Spectral gap of a quantum graph with 14 vertices and 17 wires

The wires are AB, AC, AD, BC, CE, CF, EH, FG, FM, GH, GI, GJ, HN, IJ of length 1; BK, DE, DL of length 3. The Hamiltonian is −d²/dx², with ψ continuous and outgoing slopes that add up to zero at each vertex, so λ₁ = 0. Bound the gap λ₂. Which wire's length matters most?

Bounds are rounded outwards (lower ones down, upper ones up). Percentages and ratios come from the printed bounds.

Cutting BK, DL, FM or HN disconnects the graph, so rearrangement compares it only with an interval of the same length 23 (Nicaise): λ₂ ≥ π²/529 ≥ 0.0186.

From above, take ψ linear on each wire, with A = 2, B = 2, C = 0, D = 5, E = −1, F = −4, G = −6, H = −4, I = −7, J = −7, K = 4, L = 11, M = −4, N = −5.

wire | ℓ | ∫ψ′² | ∫ψ | ∫ψ²
AB | 1 | 0 | 2 | 4
AC | 1 | 4 | 1 | 4/3
AD | 1 | 9 | 7/2 | 13
BC | 1 | 4 | 1 | 4/3
BK | 3 | 4/3 | 9 | 28
CE | 1 | 1 | −1/2 | 1/3
CF | 1 | 16 | −2 | 16/3
DE | 3 | 12 | 6 | 21
DL | 3 | 12 | 24 | 201
EH | 1 | 9 | −5/2 | 7
FG | 1 | 4 | −5 | 76/3
FM | 1 | 0 | −4 | 16
GH | 1 | 4 | −5 | 76/3
GI | 1 | 1 | −13/2 | 127/3
GJ | 1 | 1 | −13/2 | 127/3
HN | 1 | 1 | −9/2 | 61/3
IJ | 1 | 0 | −7 | 49
all | 23 | 238/3 | 3 | 503

With its mean removed, λ₂ ≤ (238/3)/(503 − 3²/23) = 161/1020 ≤ 0.1579.

On all such functions, ∫ψ′² − 0.15∫ψ² has the diagonal (2.85, 2.083, 3.8, 1.317, 2.083, 2.85, 3.8, 2.85, 1.9, 1.9, 0.1833, 0.1833, 0.95, 0.95) and the off-diagonals −1.025 for ℓ = 1 and −0.4083 for ℓ = 3. Of its pivots 2.85, 1.71, 2.30, 0.674, 0.887, 1.59, 3.14, 0.357, 0.806, −4.76, 0.410, 0.140, 0.334, 0.086, one is negative, so these functions' gap exceeds 0.15. The rest of a general ψ vanishes at the vertices, adds its energy without a cross term, and costs at least π²/9. By Cauchy–Schwarz, 1/λ₂ ≤ 1/0.15 + 9/π², so λ₂ ≥ 0.1319. Dividing the wires into equal elements, the same two arguments give:

length | nodes | lower | upper | width/upper | time
1 | 20 | 0.1449 | 0.1472 | 1.6% | 2 ms
1/2 | 43 | 0.14526 | 0.14581 | 0.38% | 4 ms
1/4 | 89 | 0.14534 | 0.14548 | 0.096% | 8 ms
1/8 | 181 | 0.145359 | 0.145393 | 0.023% | 30 ms

On a wire of length ℓ, a solution of energy k² is fixed by its end values, which allows an exact count. The number of levels below k² is Σ⌊kℓ/π⌋ plus the number of negative Gaussian pivots of the vertex matrix with diagonal Σ cot kℓ and off-diagonals −1/sin kℓ.

Here every kℓ is below π, so only the pivots count.

k | pivots, A to N | count
0.38126 | 7.48, 4.48, 6.03, 1.72, 2.20, 4.02, 8.18, 0.314, −2.42, 39.7, 1.03, 0.297, 0.790, 0.00037 | 1
0.38127 | 7.48, 4.48, 6.03, 1.72, 2.20, 4.02, 8.18, 0.312, −2.46, 39.3, 1.03, 0.296, 0.789, −0.00012 | 2

The count alone gives 0.1453591 ≤ λ₂ ≤ 0.1453669, and its lower bound is 7.8 times the first one.

Shortening a wire cannot lower λ₂. Here each in turn loses a length of 1/2.

wire | trial ψ at its vertices | new λ₂ ≥ | new λ₂ ≤ | change of midpoint
DE | 5, −1 | 0.15049 | 0.15050 | +3.5%
DL | 5, 11 | 0.15767 | 0.15768 | +8.5%
CF | 0, −4 | 0.15600 | 0.15601 | +7.3%
AD | 2, 5 | 0.15237 | 0.15238 | +4.8%
EH | −1, −4 | 0.15471 | 0.15472 | +6.4%
AC | 2, 0 | 0.15284 | 0.15285 | +5.1%
BC | 2, 0 | 0.14835 | 0.14836 | +2.1%
BK | 2, 4 | 0.14605 | 0.14606 | +0.48%
FG | −4, −6 | 0.15299 | 0.15300 | +5.3%
GH | −6, −4 | 0.15164 | 0.15165 | +4.3%
CE | 0, −1 | 0.14633 | 0.14634 | +0.67%
GI | −6, −7 | 0.15189 | 0.15190 | +4.5%
GJ | −6, −7 | 0.15189 | 0.15190 | +4.5%
HN | −4, −5 | 0.14811 | 0.14812 | +1.9%
AB | 2, 2 | 0.14610 | 0.14611 | +0.51%
FM | −4, −4 | 0.14749 | 0.14750 | +1.5%
IJ | −7, −7 | 0.15189 | 0.15190 | +4.5%

Among these, the largest rise is 8.5%, for DL.